27 electrons with spin and two valleys in a two-dimensional parabolic dot

N = 27 electrons with spin and two valleys have H = Σ½(pᵢ² + rᵢ²) + ΣV(rᵢⱼ) on ℝ², in oscillator units, with V = 0.5/r for each of 351 pair distances r. E is the ground-state energy.

Bounds are rounded outwards (lower ones down, upper ones up). Gaps come from the printed numbers.

Filling shells gives 4 × 1 + 8 × 2 + 12 × 3 + 3 × 4 = 68 for V = 0, of which 67 is internal. Keeping fractions x of the internal kinetic energy and y of the trap leaves 67√(xy).

Tangent: convexity in r² gives 1/r ≥ 3/(2 × 2.85) − r²/(2 × 2.85³). Over 351 pairs that uses 27 × 0.5/2.85³ = 0.58318 of the trap, so E ≥ 1 + 67√0.41682 + 263.25/2.85, at least 136.62.

Pairs: give them 0.2 of the kinetic energy and 0.68 of the trap, as 0.4p²/27 + 0.68r²/54 + 0.5/r each. Its levels are certified to be at least 0.3005 if even and 0.3026 if odd, and the Young diagram [4⁶,3] allows the most even pairs, (351 − 39)/2 = 156. So E ≥ 1 + 67√(0.8 × 0.32) + 156 × 0.3005 + 195 × 0.3026 ≥ 140.78. Giving them everything, as Hall and Post do, yields 136.49.

Onsager: centre a countercharge 27 on the centre of mass, ρ = 0, with surface density ∝ √(3.7² − ρ²). In the plane its potential is at least 20.25π(1 − ρ²/27.38)/3.7, and its self-energy is 218.7π/3.7. Spreading each electron on a sphere of radius 3.7/√81 costs at most √81/3.7. As field energy is positive, ΣV + 0.62797 × ½Σρᵢ² ≥ 0.5 × (278.540 − 65.676) up to rounding, so E ≥ 1 + 67√0.37203 + 106.432, at least 148.29.

From above, average the C(16, 3) determinants of least quanta at internal frequency Ω. By relative quanta q, with 1/r in units of √(πΩ/2):
q | pairs | ⟨1/r⟩ | product
0 | 4719/64 | 1 | 73.734
1 | 1005/8 | 1/2 | 62.813
2 | 3951/64 | 1/2 | 30.867
3 | 507/8 | 3/8 | 23.766
4 | 1197/64 | 3/8 | 7.014
5 | 15/2 | 5/16 | 2.344
6 | 21/64 | 5/16 | 0.103
The sum is 200.641, so the energy is 1 + 33.5(Ω + 1/Ω) + 125.733√Ω, and Ω = 0.53 gives E ≤ 173.50.

Relative to the shift 173.50 − 68, the gaps are 35% for the tangent, 31% for pairs and 24% for Onsager, so 148.29 ≤ E ≤ 173.50.

For other N:
N | free | tangent point | tangent bound | radius | Onsager | Ω | upper
13 | 23 | 2.3 | 41.44 | 3.05 | 41.78 | 0.58 | 51.79
26 | 64 | 2.8 | 128.28 | 3.65 | 138.78 | 0.53 | 162.82
28 | 72 | 2.85 | 145.10 | 3.7 | 158.02 | 0.53 | 184.39
54 | 190 | 3.45 | 422.69 | 4.45 | 486.62 | 0.48 | 545.63